Mean-field theory and entanglement in the XY model on a tetrahedron

Each site has a spin ½ with Pauli matrices X, Y, Z, and a string is a product of these. Is the lowest energy of a product of single-site states also a lower bound on the lowest eigenvalue E₀?
  (a) H = −2X₁X₂ − 2X₁X₃ − 2X₁X₄ − 2X₂X₃ − 2X₂X₄ − 2X₃X₄ − 2Y₁Y₂ − Y₁Y₃ − 2Y₁Y₄ − Y₂Y₃ − 2Y₂Y₄ − Y₃Y₄
  (b) H = −3X₁X₂ − 3X₁X₃ − 3X₁X₄ − 3X₂X₃ − 3X₂X₄ − 3X₃X₄ − Y₁Y₂ − 2Y₁Y₃ − 2Y₁Y₄ − 2Y₂Y₃ − 2Y₂Y₄ − Y₃Y₄

Bounds are rounded outwards (lower ones down, upper ones up). Percentages come from the rounded numbers as printed.

(a) Such a product, with Bloch vectors (xᵢ, yᵢ, zᵢ), has the energy E = −2x₁x₂ − 2x₁x₃ − 2x₁x₄ − 2x₂x₃ − 2x₂x₄ − 2x₃x₄ − 2y₁y₂ − y₁y₃ − 2y₁y₄ − y₂y₃ − 2y₂y₄ − y₃y₄. Each vector has length at most 1, so with one Lagrange multiplier for each site,
  L = 6(x₁² + y₁²) + 6(x₂² + y₂²) + 6(x₃² + y₃²) + 6(x₄² + y₄²) ≤ 24,
and completing the squares gives
  2E + L = (2/3)(3x₁ − x₂ − x₃ − x₄)² + (4/3)(2x₂ − x₃ − x₄)² + 4(x₃ − x₄)² + (1/6)(6y₁ − 2y₂ − y₃ − 2y₄)² + (1/3)(4y₂ − y₃ − 2y₄)² + (−y₃ + 2y₄)² + (9/2)y₃².
So every product of single-site states, and every mixture of them, has E ≥ −12.

Now allow entanglement, and start from the state with X₁X₃ = Y₁Y₃ = X₂X₄ = Y₂Y₄ = 1. With c = cos θ and s = sin θ, U = exp(iθG/2) has U†PU = cP + i·sPG if P anticommutes with G. Apply U in turn for
  G = Z₂X₃Y₄, c₁ = 3/5, s₁ = 4/5
  G = Y₁Z₂X₄, c₂ = 4/5, s₂ = −3/5
  G = Z₂Y₃X₄, c₃ = 24/25, s₃ = −7/25
Only products of the fixed strings have nonzero means in the starting state, so ⟨X₁X₂⟩ = ⟨X₃X₄⟩ = s₁c₃ = 96/125, ⟨X₁X₃⟩ = ⟨X₂X₄⟩ = c₂c₃ − c₁s₂s₃ = 417/625, ⟨X₁X₄⟩ = ⟨X₂X₃⟩ = s₁c₂ = 16/25, ⟨Y₁Y₂⟩ = ⟨Y₃Y₄⟩ = −s₂c₃ − c₁c₂s₃ = 444/625, ⟨Y₁Y₃⟩ = ⟨Y₂Y₄⟩ = c₁ = 3/5, ⟨Y₁Y₄⟩ = ⟨Y₂Y₃⟩ = −c₁s₂c₃ − c₂s₃ = 356/625. This gives ⟨H⟩ = −2·(96/125) − 2·(417/625) − 2·(16/25) − 2·(16/25) − 2·(417/625) − 2·(96/125) − 2·(444/625) − 3/5 − 2·(356/625) − 356/625 − 2·(3/5) − 444/625 = −13.9408. That is 16% deeper than the bound on products. So mean-field theory gives no lower bound, and every ground state is entangled.

On any set of mutually anticommuting strings P, Σ⟨P⟩² ≤ 1, because the operator Σ⟨P⟩P has the mean Σ⟨P⟩² and squares to that same number. These inequalities can be added with weights. The weighted sets
  2 × {X₁X₃, Y₁Y₂}
  2 × {X₂X₃, Y₁Y₂}
  1 × {X₁X₂, Y₁Y₃}
  1 × {X₂X₃, Y₁Y₃}
  2 × {X₁X₂, Y₂Y₃}
  3 × {X₂X₄, Y₁Y₄}
  1 × {X₃X₄, Y₁Y₄}
  2 × {X₁X₄, Y₂Y₄}
  2 × {X₃X₄, Y₂Y₄}
  1 × {X₁X₃, Y₃Y₄}
  1 × {X₁X₄, Y₃Y₄}
add up to 3⟨X₁X₂⟩² + 3⟨X₁X₃⟩² + 3⟨X₁X₄⟩² + 3⟨X₂X₃⟩² + 3⟨X₂X₄⟩² + 3⟨X₃X₄⟩² + 4⟨Y₁Y₂⟩² + 2⟨Y₁Y₃⟩² + 4⟨Y₁Y₄⟩² + 2⟨Y₂Y₃⟩² + 4⟨Y₂Y₄⟩² + 2⟨Y₃Y₄⟩² ≤ 18. By Cauchy–Schwarz, with each squared coupling divided by its coefficient in that sum,
  ⟨H⟩² ≤ 18·(4/3 + 4/3 + 4/3 + 4/3 + 4/3 + 4/3 + 4/4 + 1/2 + 4/4 + 1/2 + 4/4 + 1/2) = 225,
so all states have ⟨H⟩ ≥ −15.

Hence −15 ≤ E₀ ≤ −13.9408, a gap of 7.6% of the trial energy's depth below the spectrum's mean (at 0). Numerically (uncertified) E₀ ≈ −14.2111, so the lower bound has 74% of the slack.

(b) Here E = −3x₁x₂ − 3x₁x₃ − 3x₁x₄ − 3x₂x₃ − 3x₂x₄ − 3x₃x₄ − y₁y₂ − 2y₁y₃ − 2y₁y₄ − 2y₂y₃ − 2y₂y₄ − y₃y₄. With
  L = 9(x₁² + y₁²) + 9(x₂² + y₂²) + 9(x₃² + y₃²) + 9(x₄² + y₄²) ≤ 36,
we have
  2E + L = (3x₁ − x₂ − x₃ − x₄)² + 2(2x₂ − x₃ − x₄)² + 6(x₃ − x₄)² + (1/9)(9y₁ − y₂ − 2y₃ − 2y₄)² + (5/9)(4y₂ − y₃ − y₄)² + (1/2)(4y₃ − y₄)² + (15/2)y₄².
So every product of single-site states has E ≥ −18.

Now allow entanglement, and take these blocks side by side (unnormalized, with Z = 1 on ↑):
  |↑⟩ + |↓⟩ on site 1, with ⟨X₁⟩ = 1, ⟨Y₁⟩ = 0
  2|↑↑↑⟩ + 3|↑↑↓⟩ + 3|↑↓↑⟩ + 3|↑↓↓⟩ + 3|↓↑↑⟩ + 3|↓↑↓⟩ + 3|↓↓↑⟩ + 2|↓↓↓⟩ on sites 2, 3 and 4, with ⟨X₂⟩ = ⟨X₃⟩ = ⟨X₄⟩ = ⟨X₂X₃⟩ = ⟨X₂X₄⟩ = ⟨X₃X₄⟩ = 30/31, ⟨Y₂⟩ = ⟨Y₃⟩ = ⟨Y₄⟩ = 0, ⟨Y₂Y₃⟩ = ⟨Y₂Y₄⟩ = ⟨Y₃Y₄⟩ = 6/31
A term's mean is the product of its parts' means in the blocks. This gives ⟨H⟩ = −3·(30/31) − 3·(30/31) − 3·(30/31) − 3·(30/31) − 3·(30/31) − 3·(30/31) − 2·(6/31) − 2·(6/31) − 6/31 = −570/31 ≤ −18.3870. That is 2.2% deeper than the bound on products, so the ground state is entangled.

The weighted sets
  3 × {X₁X₃, Y₁Y₂}
  1 × {X₁X₂, Y₁Y₃}
  5 × {X₂X₃, Y₁Y₃}
  4 × {X₁X₂, Y₂Y₃}
  2 × {X₁X₃, Y₂Y₃}
  5 × {X₂X₄, Y₁Y₄}
  1 × {X₃X₄, Y₁Y₄}
  2 × {X₁X₄, Y₂Y₄}
  4 × {X₃X₄, Y₂Y₄}
  3 × {X₁X₄, Y₃Y₄}
add up to 5⟨X₁X₂⟩² + 5⟨X₁X₃⟩² + 5⟨X₁X₄⟩² + 5⟨X₂X₃⟩² + 5⟨X₂X₄⟩² + 5⟨X₃X₄⟩² + 3⟨Y₁Y₂⟩² + 6⟨Y₁Y₃⟩² + 6⟨Y₁Y₄⟩² + 6⟨Y₂Y₃⟩² + 6⟨Y₂Y₄⟩² + 3⟨Y₃Y₄⟩² ≤ 30. By Cauchy–Schwarz,
  ⟨H⟩² ≤ 30·(9/5 + 9/5 + 9/5 + 9/5 + 9/5 + 9/5 + 1/3 + 4/6 + 4/6 + 4/6 + 4/6 + 1/3) = 424,
so all states have ⟨H⟩ ≥ −2√106 ≥ −20.5913.

Hence −20.5913 ≤ E₀ ≤ −18.3870, a gap of 12% of the trial energy's depth below the spectrum's mean (at 0). Numerically E₀ ≈ −19.8018, so the upper bound has 64% of the slack.